# Anderson's bound from overlapping clusters, with boundary terms: 8 electrons in 5 orbitals of sulfur dioxide with its O1–S–O3 angle at 145°

Sulfur dioxide (O₂S, SMILES O=S=O, with its heavy atoms numbered from the left), with its O1–S–O3 angle set to 145°. It lies in the yz plane. Bond lengths in Å: O1–S, S–O3 1.43. We keep 8 electrons in 5 atom-centred combinations of RHF/cc-pVDZ orbitals, and freeze the other 24. They are 1 = px(O1), 2 = px(S), 3 = px(O3), 4 = p(O1), 5 = p(O3). Only the Coulomb integrals (pp|qq) and the larger exchange integrals (pq|pq) are kept, and the mean field of the others is included in h.

H = Σ h_pq E_pq + ½ Σ (pq|rs) (E_pq E_rs − δ_qr E_ps), where E_pq = a†_p↑ a_q↑ + a†_p↓ a_q↓. It is defined by these rounded integrals, in units of 5 millihartree, with h_pq = h_qp and (pq|rs) = (qp|rs) = (rs|pq). Any others are zero.
h11 = −676, h22 = −563, h33 = −676, h44 = −681, h55 = −681, h12 = −27, h13 = 8, h23 = −27
(11|11) = 154, (11|22) = 66, (11|33) = 41, (11|44) = 135, (11|55) = 42, (22|22) = 102, (22|33) = 66, (22|44) = 66, (22|55) = 66, (33|33) = 154, (33|44) = 42, (33|55) = 135, (44|44) = 145, (44|55) = 43, (55|55) = 145
(14|14) = 7, (35|35) = 7

Proved bounds are rounded outwards, and the gaps between them come from the printed numbers. Means, estimates and other approximate numbers below are rounded one at a time, so a list of them can miss its exact total in the last digit, and one that shows as zero may just be small. The bounds and gains that are used to compare choices come from unrounded coefficients, so a proof with rounded ones can differ from them. Choices that are combined are tuned again together, so their gains do not simply add.

The aim is to bound the lowest energy E of 8 electrons from below. If H is a sum of terms H_c on small clusters, and each has the lowest level e_c, then every H_c − e_c is a sum of squares, and E ≥ Σ e_c. Let z1 = E_11 − 1 be the excess of electrons in orbital 1, S1 its spin, T12 = E_12 + E_21 a hop and P12 = (E_12² + E_21²)/2 a pair hop, and so on.

## A trial state

For an upper bound use a Gutzwiller state ψ. Start from the determinant with these molecular orbitals, given as unnormalized combinations of orbitals 1 to 5:
two electrons in each of (5, 2, 0, 0, 0), (0, 2, 5, 0, 0), (0, 0, 0, 1, 0) and (0, 0, 0, 0, 1)
Expand it in occupations of the original orbitals, and multiply each term by g_p for every doubly occupied p, with g = (0.5, 1, 0.5, 1, 1).
Summing exactly over its determinants gives ⟨z⟩ ≈ (0.50, 0.01, 0.50, 1.00, 1.00) and E ≤ −3187.74.

## Making H short-ranged

Choose a few clusters so that every hop and exchange integral lies in one, preferring those whose couplings are strong and share an orbital: A = {1, 2, 3}, B = {1, 2, 4} and C = {2, 3, 5}. We allow at most four clusters of three orbitals, and stop sooner if an extra one would add little in that respect.
In terms of the z, H has the constant −2582, the linear terms −318.5 z1 − 248 z2 − 318.5 z3 − 326 z4 − 326 z5, and the repulsion ½ Σ J_pq z_p z_q, with J_pq = (pp|qq) − ½ (pq|pq) for p ≠ q and J_pp = (pp|pp). An exchange integral also contributes (pq|pq)(P_pq − 2 S_p·S_q). The repulsion reaches beyond the clusters, so split it into a part that fits inside them and a long-ranged part W(z) that is a sum of squares when the charges add up to zero. The more is kept inside, the less is lost with W. Tuned numerically for clusters that share each term equally, and rounded, the part inside is
54.4 z1² + 74.2 z2² + 54.3 z3² − 6.2 z4² − 6.2 z5² + 72.2 z1 z2 + 18 z1 z3 + 39.2 z1 z4 + 72.2 z2 z3 + 39.2 z2 z4 + 39.2 z2 z5 + 39.2 z3 z5
Exact elimination shows that the rest, W, is nonnegative for charges that add up to zero. So W(z − m) ≥ 0 for m = (0.5, 0, 0.5, 1, 1), which is near ⟨z⟩ and has the same sum as z. Dropping that square leaves W(z) − W(z − m), which has at most a constant and terms that are linear in z. Since Σ z = 3, we can also take a tuned chemical potential μ = 4.4 from every linear term and put it in the constant, which matters because the number of electrons in a cluster is not fixed. Then
H ≥ −2920.575 − 154.5 z1 − 205 z2 − 154.4 z3 − 62.85 z4 − 62.85 z5 + 54.4 z1² + 74.2 z2² + 54.3 z3² − 6.2 z4² − 6.2 z5² + 72.2 z1 z2 + 18 z1 z3 + 39.2 z1 z4 + 72.2 z2 z3 + 39.2 z2 z4 + 39.2 z2 z5 + 39.2 z3 z5 − 27 T12 + 8 T13 − 14 S1·S4 + 7 P14 − 27 T23 − 14 S3·S5 + 7 P35

## Equal shares

Divide each term about equally among the clusters that contain it:
HA = −77.3 z1 − 68.3 z2 − 77.2 z3 + 27.2 z1² + 24.7 z2² + 27.1 z3² + 36.1 z1 z2 − 13.5 T12 + 18 z1 z3 + 8 T13 + 36.1 z2 z3 − 13.5 T23
HB = −77.2 z1 − 68.3 z2 − 62.85 z4 + 27.2 z1² + 24.7 z2² − 6.2 z4² + 36.1 z1 z2 − 13.5 T12 + 39.2 z1 z4 − 14 S1·S4 + 7 P14 + 39.2 z2 z4
HC = −68.4 z2 − 77.2 z3 − 62.85 z5 + 24.8 z2² + 27.2 z3² − 6.2 z5² + 36.1 z2 z3 − 13.5 T23 + 39.2 z2 z5 + 39.2 z3 z5 − 14 S3·S5 + 7 P35

| cluster | lowest level, rounded down, with its three best numbers of electrons |
| --- | --- |
| A | −94.73 with 4 (singlet); −94.72 with 5 (doublet); −53.6 with 6 (singlet) |
| B | −90.58 with 4 (singlet); −90.53 with 5 (doublet); −48.15 with 6 (singlet) |
| C | −90.53 with 4 (singlet); −90.53 with 5 (doublet); −48.15 with 6 (singlet) |

So E ≥ −2920.575 − 94.73 − 90.58 − 90.53 = −3196.415.

## Where the clusters disagree

The bound can be low because we dropped a square, or because the separate ground states of the clusters fail to fit together into one state of all the electrons. To fit, they must at least agree about the orbitals that they share. We compare seven types of operator on those orbitals: charges, squared charges, products of charges, hops, spin couplings, pair hops and hops times charges, by which we mean (z_p + z_q) T_pq. Here are the means in those ground states, for up to three operators of each type, on which they differ most.

| operator | in each cluster | in ψ |
| --- | --- | --- |
| z1 | 0.59 in A, 0.19 in B | 0.50 |
| z2 | −0.17 in A, −0.09 in B, 0.38 in C | 0.01 |
| z3 | 0.59 in A, 0.62 in C | 0.50 |
| z1² | 0.63 in A, 0.42 in B | 0.54 |
| z2² | 0.49 in A, 0.42 in B, 0.38 in C | 0.44 |
| T12 | 1.38 in A, 1.83 in B | 1.37 |
| S1·S2 | −0.19 in A, −0.43 in B | −0.21 |
| P12 | 0.18 in A, 0.35 in B | 0.14 |
| (z1 + z2) T12 | 0.34 in A, 0.00 in B | 0.45 |
| z2 z3 | −0.33 in A, 0.00 in C | −0.22 |
| T23 | 1.38 in A, 0.97 in C | 1.37 |
| S2·S3 | −0.19 in A, 0.00 in C | −0.21 |
| P23 | 0.18 in A, 0.00 in C | 0.14 |
| (z2 + z3) T23 | 0.34 in A, 0.97 in C | 0.45 |

Adding x times an operator to one cluster and taking it from another leaves the sum unchanged. To first order it raises the bound by x times the difference of the means, so it should be added where its mean is larger. But that holds only until another level of a cluster becomes its lowest, which can be almost at once, as tuning μ tends to leave two levels nearly tied. So the means are only a guide. Even operators that aren't in H can be moved.

Here is the bound when some types of operator may be moved in the best way, with μ and the split of the repulsion tuned again each time (computed, not proved). With exactly equal shares it is about −3196.28, and all the types together would give about −3187.95. To find which of them matter, add them one at a time, best first. Stop at four, or once all the rest would gain less than 1 millihartree or 8% of the remaining gap to the upper bound. Besides rounding, two things can make a proof fall short of these bounds: its tuning favours small coefficients, and leaves W a safety margin.

Alone: charges, −3187.99; squared charges, −3193.45; products of charges, −3195.83; hops, −3194.73; spin couplings, −3195.40; pair hops, −3196.17; hops times charges, −3194.57. Take the charges.

## A second bound

Tuned again for that choice, and rounded, the part inside is
49.9 z1² − 0.1 z2² + 49.9 z3² + 20.3 z4² + 20.3 z5² − 12.1 z1 z2 − 13.1 z1 z3 + 88.9 z1 z4 − 12.1 z2 z3 − 0.1 z2 z4 − 0.1 z2 z5 + 88.9 z3 z5
Exact elimination shows that the new W is also nonnegative for charges that add up to zero. With the same m, and μ = −21.1,
H ≥ −2904.375 − 158.65 z1 − 16.6 z2 − 158.65 z3 − 115.2 z4 − 115.2 z5 + 49.9 z1² − 0.1 z2² + 49.9 z3² + 20.3 z4² + 20.3 z5² − 12.1 z1 z2 − 13.1 z1 z3 + 88.9 z1 z4 − 12.1 z2 z3 − 0.1 z2 z4 − 0.1 z2 z5 + 88.9 z3 z5 − 27 T12 + 8 T13 − 14 S1·S4 + 7 P14 − 27 T23 − 14 S3·S5 + 7 P35

Letting the charges move, and rounding, gives
HA = −33.5 z1 − 8 z2 − 33.5 z3 + 24.9 z1² + 24.9 z3² − 6 z1 z2 − 13.5 T12 − 13.1 z1 z3 + 8 T13 − 6 z2 z3 − 13.5 T23
HB = −125.15 z1 − 4.3 z2 − 115.2 z4 + 25 z1² + 20.3 z4² − 6.1 z1 z2 − 13.5 T12 + 88.9 z1 z4 − 14 S1·S4 + 7 P14 − 0.1 z2 z4
HC = −4.3 z2 − 125.15 z3 − 115.2 z5 − 0.1 z2² + 25 z3² + 20.3 z5² − 6.1 z2 z3 − 13.5 T23 − 0.1 z2 z5 + 88.9 z3 z5 − 14 S3·S5 + 7 P35

| cluster | lowest level, rounded down, with its three best numbers of electrons |
| --- | --- |
| A | −50.37 with 4 (singlet); −49.55 with 5 (doublet); −50.3 with 6 (singlet) |
| B | −116.63 with 4 (singlet); −116.66 with 5 (doublet); −116.65 with 6 (singlet) |
| C | −116.68 with 4 (singlet); −116.7 with 5 (doublet); −116.75 with 6 (singlet) |

So E ≥ −2904.375 − 50.37 − 116.66 − 116.75 = −3188.155.

The lower bound is at most 0.42 below the upper bound. Evaluating each nonnegative part in ψ shows where that slack lies.

| part | slack |
| --- | --- |
| the dropped square W(z − m) | 0.05 |
| cluster A, above its lowest level | 0.07 |
| cluster B, above its lowest level | 0.12 |
| cluster C, above its lowest level | 0.16 |
| rounding of the total and of the rows above | 0.02 |

## Result

So, rounding outwards, −3188.16 ≤ E ≤ −3187.74 is proved for this Hamiltonian. The window is 0.42 wide (about 2.1 millihartree). Diagonalizing in floating point gives E ≈ −3187.95, which isn't part of the proof.

# The same method for 6 electrons in 5 orbitals of the cation O[OH+]S

The cation H₃O₂S⁺ (SMILES O[OH+]S, with its heavy atoms numbered from the left). Bond lengths in Å: O1–O2 1.44; O2–H5 1.00. We keep 6 electrons in 5 atom-centred combinations of RHF/def2-SVP orbitals, and freeze the other 28. They are 1 = sp(O2→H5), 2 = s(H5), 3 = sp(O1→O2), 4 = sp(O2→O1), 5 = p(S). Only the Coulomb integrals (pp|qq) and the larger exchange integrals (pq|pq) are kept, and the mean field of the others is included in h. Off-diagonal elements of h that are smaller than 40 millihartree are dropped.

H = Σ h_pq E_pq + ½ Σ (pq|rs) (E_pq E_rs − δ_qr E_ps), where E_pq = a†_p↑ a_q↑ + a†_p↓ a_q↓. It is defined by these rounded integrals, in units of 10 millihartree, with h_pq = h_qp and (pq|rs) = (qp|rs) = (rs|pq). Any others are zero.
h11 = −375, h22 = −238, h33 = −252, h44 = −355, h55 = −210, h12 = −42, h13 = −9, h14 = −11, h23 = −5, h24 = −4, h34 = −34, h45 = −6
(11|11) = 106, (11|22) = 55, (11|33) = 38, (11|44) = 82, (11|55) = 26, (22|22) = 78, (22|33) = 28, (22|44) = 42, (22|55) = 21, (33|33) = 92, (33|44) = 48, (33|55) = 20, (44|44) = 94, (44|55) = 26, (55|55) = 49
(14|14) = 8

The aim is to bound the lowest energy E of 6 electrons from below.

## A trial state

For an upper bound use a Gutzwiller state ψ. Start from the determinant with these molecular orbitals, given as unnormalized combinations of orbitals 1 to 5:
two electrons in each of (10, 7, 0, 0, 0), (0, −1, 19, 20, 0) and (0, 0, −1, 1, 20)
Expand it in occupations of the original orbitals, and multiply each term by g_p for every doubly occupied p, with g = (1, 0.7, 0.6, 0.9, 0.7).
Summing exactly over its determinants gives ⟨z⟩ ≈ (0.42, −0.42, −0.17, 0.18, 0.99) and E ≤ −1251.96.

## Making H short-ranged

Choose a few clusters so that every hop and exchange integral lies in one, preferring those whose couplings are strong and share an orbital: A = {1, 2, 3, 4} and B = {1, 3, 4, 5}. We allow at most three clusters of four orbitals, and stop sooner if an extra one would add little in that respect.
In terms of the z, H has the constant −1048, the linear terms −125 z1 − 53 z2 − 72 z3 − 114 z4 − 92.5 z5, and the repulsion ½ Σ J_pq z_p z_q, with J_pq = (pp|qq) − ½ (pq|pq) for p ≠ q and J_pp = (pp|pp). An exchange integral also contributes (pq|pq)(P_pq − 2 S_p·S_q). The repulsion reaches beyond the clusters, so split it into a part that fits inside them and a long-ranged part W(z) that is a sum of squares when the charges add up to zero. Tuned numerically for clusters that share each term equally, and rounded, the part inside is
18 z1² − 1.6 z2² + 18.9 z3² + 8.1 z4² + 44 z5² − 20.5 z1 z2 − 24 z1 z3 + 4.2 z1 z4 + 10.6 z1 z5 − 39.6 z2 z3 − 37.5 z2 z4 − 17.9 z3 z4 + 12.5 z3 z5 + 6.7 z4 z5
Exact elimination shows that the rest, W, is nonnegative for charges that add up to zero. So W(z − m) ≥ 0 for m = (0.4, −0.4, −0.2, 0.2, 1), which is near ⟨z⟩ and has the same sum as z. Dropping that square leaves W(z) − W(z − m), which has at most a constant and terms that are linear in z. Since Σ z = 1, we can also take a tuned chemical potential μ = −61.3 from every linear term and put it in the constant, which matters because the number of electrons in a cluster is not fixed. Then
H ≥ −1089.932 − 48.14 z1 + 29.4 z2 − 3.1 z3 − 33.3 z4 − 70.08 z5 + 18 z1² − 1.6 z2² + 18.9 z3² + 8.1 z4² + 44 z5² − 20.5 z1 z2 − 24 z1 z3 + 4.2 z1 z4 + 10.6 z1 z5 − 39.6 z2 z3 − 37.5 z2 z4 − 17.9 z3 z4 + 12.5 z3 z5 + 6.7 z4 z5 − 42 T12 − 9 T13 − 11 T14 − 16 S1·S4 + 8 P14 − 5 T23 − 4 T24 − 34 T34 − 6 T45

## Equal shares

Divide each term about equally among the clusters that contain it:
HA = −24.1 z1 + 29.4 z2 − 1.6 z3 − 16.6 z4 + 9 z1² − 1.6 z2² + 9.4 z3² + 4 z4² − 20.5 z1 z2 − 42 T12 − 12 z1 z3 − 4.5 T13 + 2.1 z1 z4 − 5.5 T14 − 8 S1·S4 + 4 P14 − 39.6 z2 z3 − 5 T23 − 37.5 z2 z4 − 4 T24 − 8.9 z3 z4 − 17 T34
HB = −24.04 z1 − 1.5 z3 − 16.7 z4 − 70.08 z5 + 9 z1² + 9.5 z3² + 4.1 z4² + 44 z5² − 12 z1 z3 − 4.5 T13 + 2.1 z1 z4 − 5.5 T14 − 8 S1·S4 + 4 P14 + 10.6 z1 z5 − 9 z3 z4 − 17 T34 + 12.5 z3 z5 + 6.7 z4 z5 − 6 T45

| cluster | lowest level, rounded down, with its three best numbers of electrons |
| --- | --- |
| A | −108.58 with 2 (singlet); −108.58 with 4 (singlet); −108.5 with 8 (singlet) |
| B | −47.82 with 4 (singlet); −57.45 with 5 (doublet); −57.41 with 6 (singlet) |

So E ≥ −1089.932 − 108.58 − 57.45 = −1255.962.

## Where the clusters disagree

The bound can be low because we dropped a square, or because the separate ground states of the clusters fail to fit together into one state of all the electrons. Here are the means in those ground states, for up to three operators of each type, on which they differ most.

| operator | in each cluster | in ψ |
| --- | --- | --- |
| z1 | 0.42 in A, 0.12 in B | 0.42 |
| z3 | −0.15 in A, −0.31 in B | −0.17 |
| z4 | 0.15 in A, 0.22 in B | 0.18 |
| z1² | 0.54 in A, 0.13 in B | 0.53 |
| z3² | 0.37 in A, 0.44 in B | 0.38 |
| z4² | 0.37 in A, 0.43 in B | 0.38 |
| z1 z3 | −0.04 in A, −0.07 in B | −0.07 |
| T13 | −0.01 in A, 0.49 in B | 0.04 |
| S1·S3 | −0.01 in A, −0.05 in B | 0.00 |
| (z1 + z3) T13 | 0.02 in A, 0.08 in B | 0.01 |
| z1 z4 | 0.04 in A, −0.05 in B | 0.08 |
| T14 | −0.03 in A, 0.42 in B | 0.05 |
| S1·S4 | 0.01 in A, 0.04 in B | 0.00 |
| (z1 + z4) T14 | 0.01 in A, 0.30 in B | 0.02 |
| T34 | 1.88 in A, 1.71 in B | 1.87 |
| S3·S4 | −0.47 in A, −0.36 in B | −0.46 |
| P34 | 0.33 in A, 0.27 in B | 0.33 |
| (z3 + z4) T34 | 0.00 in A, −0.09 in B | 0.01 |

Here is the bound when some types of operator may be moved in the best way, with μ and the split of the repulsion tuned again each time (computed, not proved). With exactly equal shares it is about −1255.86, and all the types together would give about −1252.63.

Alone: charges, −1253.41; squared charges, −1255.78; products of charges, −1255.63; hops, −1253.71; spin couplings, −1255.46; pair hops, −1255.75; hops times charges, −1255.30. Take the charges.

Adding next: squared charges, −1253.41; products of charges, −1253.19; hops, −1252.72; spin couplings, −1253.32; pair hops, −1253.37; hops times charges, −1253.27. Take the hops.

## A second bound

Tuned again for that choice, and rounded, the part inside is
0.4 z1² + 6.7 z2² + 34.9 z3² + 10 z4² + 24.8 z5² − 29.8 z1 z2 − 14 z1 z3 − 15.1 z1 z5 − 3.9 z2 z3 − 15.9 z2 z4 + 9.3 z3 z5 − 10.6 z4 z5
Exact elimination shows that the new W is also nonnegative for charges that add up to zero. With the same m, and μ = −31.3,
H ≥ −1092.24 − 39.24 z1 + 12.58 z2 − 16.8 z3 − 32.86 z4 − 48.58 z5 + 0.4 z1² + 6.7 z2² + 34.9 z3² + 10 z4² + 24.8 z5² − 29.8 z1 z2 − 14 z1 z3 − 15.1 z1 z5 − 3.9 z2 z3 − 15.9 z2 z4 + 9.3 z3 z5 − 10.6 z4 z5 − 42 T12 − 9 T13 − 11 T14 − 16 S1·S4 + 8 P14 − 5 T23 − 4 T24 − 34 T34 − 6 T45

Letting the charges and hops move, and rounding, gives
HA = −52.4 z1 + 12.58 z2 − 8.4 z3 − 28.5 z4 + 0.2 z1² + 6.7 z2² + 17.4 z3² + 5 z4² − 29.8 z1 z2 − 42 T12 − 7 z1 z3 − 7.7 T13 − 9.7 T14 − 8 S1·S4 + 4 P14 − 3.9 z2 z3 − 5 T23 − 15.9 z2 z4 − 4 T24 − 17 T34
HB = 13.16 z1 − 8.4 z3 − 4.36 z4 − 48.58 z5 + 0.2 z1² + 17.5 z3² + 5 z4² + 24.8 z5² − 7 z1 z3 − 1.3 T13 − 1.3 T14 − 8 S1·S4 + 4 P14 − 15.1 z1 z5 − 17 T34 + 9.3 z3 z5 − 10.6 z4 z5 − 6 T45

| cluster | lowest level, rounded down, with its three best numbers of electrons |
| --- | --- |
| A | −109.29 with 4 (singlet); −109.3 with 5 (doublet); −108.98 with 7 (doublet) |
| B | −51.23 with 4 (singlet); −51.28 with 5 (doublet); −51.34 with 6 (singlet) |

So E ≥ −1092.24 − 109.3 − 51.34 = −1252.88.

The lower bound is at most 0.92 below the upper bound.

| part | slack |
| --- | --- |
| the dropped square W(z − m) | 0.09 |
| cluster A, above its lowest level | 0.49 |
| cluster B, above its lowest level | 0.33 |
| rounding of the total and of the rows above | 0.01 |

## Result

So −1252.88 ≤ E ≤ −1251.96 is proved for this Hamiltonian. The window is 0.92 wide (about 9.2 millihartree). Diagonalizing in floating point gives E ≈ −1252.63, which isn't part of the proof.

# The same method for 8 electrons in 6 orbitals of methyl hypochlorite with its C–O bond stretched to 3.40 Å

Methyl hypochlorite (CH₃ClO, SMILES COCl), with its C–O bond stretched from 1.40 to 3.40 Å. Bond lengths in Å: C–H6 1.09. We keep 8 electrons in 6 atom-centred combinations of RHF/cc-pVDZ orbitals, and freeze the other 26. They are 1 = p(C→O), 2 = p(O→C), 3 = s(O), 4 = sp(C→H6), 5 = s(H6), 6 = pz(O). Only the Coulomb integrals (pp|qq) and the larger exchange integrals (pq|pq) are kept, and the mean field of the others is included in h. Off-diagonal elements of h that are smaller than 40 millihartree are dropped.

H = Σ h_pq E_pq + ½ Σ (pq|rs) (E_pq E_rs − δ_qr E_ps), where E_pq = a†_p↑ a_q↑ + a†_p↓ a_q↓. It is defined by these rounded integrals, in units of 10 millihartree, with h_pq = h_qp and (pq|rs) = (qp|rs) = (rs|pq). Any others are zero.
h11 = −215, h22 = −393, h33 = −465, h44 = −223, h55 = −184, h66 = −401, h12 = −4, h14 = −4, h15 = 4, h23 = −4, h45 = −39
(11|11) = 57, (11|22) = 19, (11|33) = 18, (11|44) = 57, (11|55) = 35, (11|66) = 17, (22|22) = 74, (22|33) = 73, (22|44) = 16, (22|55) = 14, (22|66) = 68, (33|33) = 83, (33|44) = 15, (33|55) = 13, (33|66) = 75, (44|44) = 81, (44|55) = 50, (44|66) = 15, (55|55) = 81, (55|66) = 13, (66|66) = 78
(14|14) = 6, (23|23) = 14, (26|26) = 4, (36|36) = 14

The aim is to bound the lowest energy E of 8 electrons from below.

## A trial state

For an upper bound use a Gutzwiller state ψ. Start from the determinant with these molecular orbitals, given as unnormalized combinations of orbitals 1 to 6:
two electrons in each of (7, 25, 0, 0, −1, 0), (−3, 1, 50, 0, 0, 0), (0, 1, 0, 50, 49, 0) and (0, 0, 0, 0, 0, 1)
Expand it in occupations of the original orbitals, and multiply each term by g_p for every doubly occupied p, with g = (0.3, 0.15, 0.9, 0.9, 0.75, 0.95).
Summing exactly over its determinants gives ⟨z⟩ ≈ (−0.13, 0.12, 1.00, 0.09, −0.09, 1.00) and E ≤ −1747.73.

## Making H short-ranged

Choose a few clusters so that every hop and exchange integral lies in one, preferring those whose couplings are strong and share an orbital: A = {1, 2, 3}, B = {1, 4, 5} and C = {2, 3, 6}. We allow at most four clusters of three orbitals, and stop sooner if an extra one would add little in that respect.
In terms of the z, H has the constant −1402, the linear terms −43.5 z1 − 175 z2 − 243.5 z3 − 32.5 z4 − 18.5 z5 − 183 z6, and the repulsion ½ Σ J_pq z_p z_q, with J_pq = (pp|qq) − ½ (pq|pq) for p ≠ q and J_pp = (pp|pp). An exchange integral also contributes (pq|pq)(P_pq − 2 S_p·S_q). The repulsion reaches beyond the clusters, so split it into a part that fits inside them and a long-ranged part W(z) that is a sum of squares when the charges add up to zero. Tuned numerically for clusters that share each term equally, and rounded, the part inside is
38 z1² + 1.6 z2² + 8.5 z3² + 58.3 z4² + 60.3 z5² + 4.4 z6² − 6.6 z1 z2 − 4.2 z1 z3 + 83.6 z1 z4 + 66.6 z1 z5 − 1.7 z2 z3 + 2.6 z2 z6 + 3.5 z3 z6 + 87.6 z4 z5
Exact elimination shows that the rest, W, is nonnegative for charges that add up to zero. So W(z − m) ≥ 0 for m = (−0.1, 0.1, 1, 0.1, −0.1, 1), which is near ⟨z⟩ and has the same sum as z. Dropping that square leaves W(z) − W(z − m), which has at most a constant and terms that are linear in z. Since Σ z = 2, we can also take a tuned chemical potential μ = −33.7 from every linear term and put it in the constant, which matters because the number of electrons in a cluster is not fixed. Then
H ≥ −1611.093 + 34.06 z1 − 5.48 z2 − 74.55 z3 + 35.96 z4 + 45.96 z5 − 10.76 z6 + 38 z1² + 1.6 z2² + 8.5 z3² + 58.3 z4² + 60.3 z5² + 4.4 z6² − 6.6 z1 z2 − 4.2 z1 z3 + 83.6 z1 z4 + 66.6 z1 z5 − 1.7 z2 z3 + 2.6 z2 z6 + 3.5 z3 z6 + 87.6 z4 z5 − 4 T12 − 4 T14 − 12 S1·S4 + 6 P14 + 4 T15 − 4 T23 − 28 S2·S3 + 14 P23 − 8 S2·S6 + 4 P26 − 28 S3·S6 + 14 P36 − 39 T45

## Equal shares

Divide each term about equally among the clusters that contain it:
HA = 17 z1 − 2.7 z2 − 37.3 z3 + 19 z1² + 0.8 z2² + 4.3 z3² − 6.6 z1 z2 − 4 T12 − 4.2 z1 z3 − 0.8 z2 z3 − 2 T23 − 14 S2·S3 + 7 P23
HB = 17.06 z1 + 35.96 z4 + 45.96 z5 + 19 z1² + 58.3 z4² + 60.3 z5² + 83.6 z1 z4 − 4 T14 − 12 S1·S4 + 6 P14 + 66.6 z1 z5 + 4 T15 + 87.6 z4 z5 − 39 T45
HC = −2.78 z2 − 37.25 z3 − 10.76 z6 + 0.8 z2² + 4.2 z3² + 4.4 z6² − 0.9 z2 z3 − 2 T23 − 14 S2·S3 + 7 P23 + 2.6 z2 z6 − 8 S2·S6 + 4 P26 + 3.5 z3 z6 − 28 S3·S6 + 14 P36

| cluster | lowest level, rounded down, with its three best numbers of electrons |
| --- | --- |
| A | −32.44 with 3 (doublet); −36.23 with 4 (singlet); −36.16 with 5 (doublet) |
| B | −65.35 with 2 (singlet); −65.33 with 3 (doublet); −28.88 with 4 (singlet) |
| C | −36 with 4 (singlet); −36.05 with 5 (doublet); −36.19 with 6 (singlet) |

So E ≥ −1611.093 − 36.23 − 65.35 − 36.19 = −1748.863.

## Where the clusters disagree

The bound can be low because we dropped a square, or because the separate ground states of the clusters fail to fit together into one state of all the electrons. Here are the means in those ground states, for up to three operators of each type, on which they differ most.

| operator | in each cluster | in ψ |
| --- | --- | --- |
| z1 | −0.14 in A, −1.00 in B | −0.13 |
| z2 | 0.14 in A, 1.00 in C | 0.12 |
| z1² | 0.16 in A, 1.00 in B | 0.13 |
| z2² | 0.17 in A, 1.00 in C | 0.13 |
| z2 z3 | 0.14 in A, 1.00 in C | 0.12 |
| T23 | 0.10 in A, 0.00 in C | 0.07 |
| (z2 + z3) T23 | 0.10 in A, 0.00 in C | 0.07 |

Here is the bound when some types of operator may be moved in the best way, with μ and the split of the repulsion tuned again each time (computed, not proved). With exactly equal shares it is about −1748.68, and all the types together would give about −1748.35.

Alone: charges, −1748.54; squared charges, −1748.63; products of charges, −1748.58; hops, −1748.68; spin couplings, −1748.68; pair hops, −1748.68; hops times charges, −1748.68. Take the charges.

Adding next: squared charges, −1748.35; products of charges, −1748.54; hops, −1748.54; spin couplings, −1748.54; pair hops, −1748.54; hops times charges, −1748.54. Take the squared charges.

## A second bound

Tuned again for that choice, and rounded, the part inside is
11.3 z1² + 25.1 z2² + 31.7 z3² + 31.6 z4² + 33.6 z5² + 32.7 z6² − 10 z1 z2 − 8.8 z1 z3 + 32.8 z1 z4 + 15.8 z1 z5 + 44.5 z2 z3 + 54.2 z2 z6 + 57 z3 z6 + 34.2 z4 z5
Exact elimination shows that the new W is also nonnegative for charges that add up to zero. With the same m, and μ = −15.9,
H ≥ −1460.251 + 15.86 z1 − 126.12 z2 − 197.33 z3 + 13.08 z4 + 23.08 z5 − 143.82 z6 + 11.3 z1² + 25.1 z2² + 31.7 z3² + 31.6 z4² + 33.6 z5² + 32.7 z6² − 10 z1 z2 − 8.8 z1 z3 + 32.8 z1 z4 + 15.8 z1 z5 + 44.5 z2 z3 + 54.2 z2 z6 + 57 z3 z6 + 34.2 z4 z5 − 4 T12 − 4 T14 − 12 S1·S4 + 6 P14 + 4 T15 − 4 T23 − 28 S2·S3 + 14 P23 − 8 S2·S6 + 4 P26 − 28 S3·S6 + 14 P36 − 39 T45

Letting the charges and squared charges move, and rounding, gives
HA = 17 z1 − 49.2 z2 − 82.9 z3 + 10.4 z1² + 24.8 z2² + 15.9 z3² − 10 z1 z2 − 4 T12 − 8.8 z1 z3 + 22.3 z2 z3 − 2 T23 − 14 S2·S3 + 7 P23
HB = −1.14 z1 + 13.08 z4 + 23.08 z5 + 0.9 z1² + 31.6 z4² + 33.6 z5² + 32.8 z1 z4 − 4 T14 − 12 S1·S4 + 6 P14 + 15.8 z1 z5 + 4 T15 + 34.2 z4 z5 − 39 T45
HC = −76.92 z2 − 114.43 z3 − 143.82 z6 + 0.3 z2² + 15.8 z3² + 32.7 z6² + 22.2 z2 z3 − 2 T23 − 14 S2·S3 + 7 P23 + 54.2 z2 z6 − 8 S2·S6 + 4 P26 + 57 z3 z6 − 28 S3·S6 + 14 P36

| cluster | lowest level, rounded down, with its three best numbers of electrons |
| --- | --- |
| A | −65.22 with 3 (doublet); −69.94 with 4 (singlet); −69.85 with 5 (doublet) |
| B | −65.25 with 2 (singlet); −65.28 with 3 (doublet); −65.29 with 4 (singlet) |
| C | −152.87 with 4 (singlet); −153.05 with 5 (doublet); −152.97 with 6 (singlet) |

So E ≥ −1460.251 − 69.94 − 65.29 − 153.05 = −1748.531.

The lower bound is at most 0.81 below the upper bound.

| part | slack |
| --- | --- |
| the dropped square W(z − m) | 0.05 |
| cluster A, above its lowest level | 0.14 |
| cluster B, above its lowest level | 0.42 |
| cluster C, above its lowest level | 0.18 |
| rounding of the total and of the rows above | 0.02 |

## Result

So, rounding outwards, −1748.54 ≤ E ≤ −1747.73 is proved for this Hamiltonian. The window is 0.81 wide (about 8.1 millihartree). Diagonalizing in floating point gives E ≈ −1748.23, which isn't part of the proof.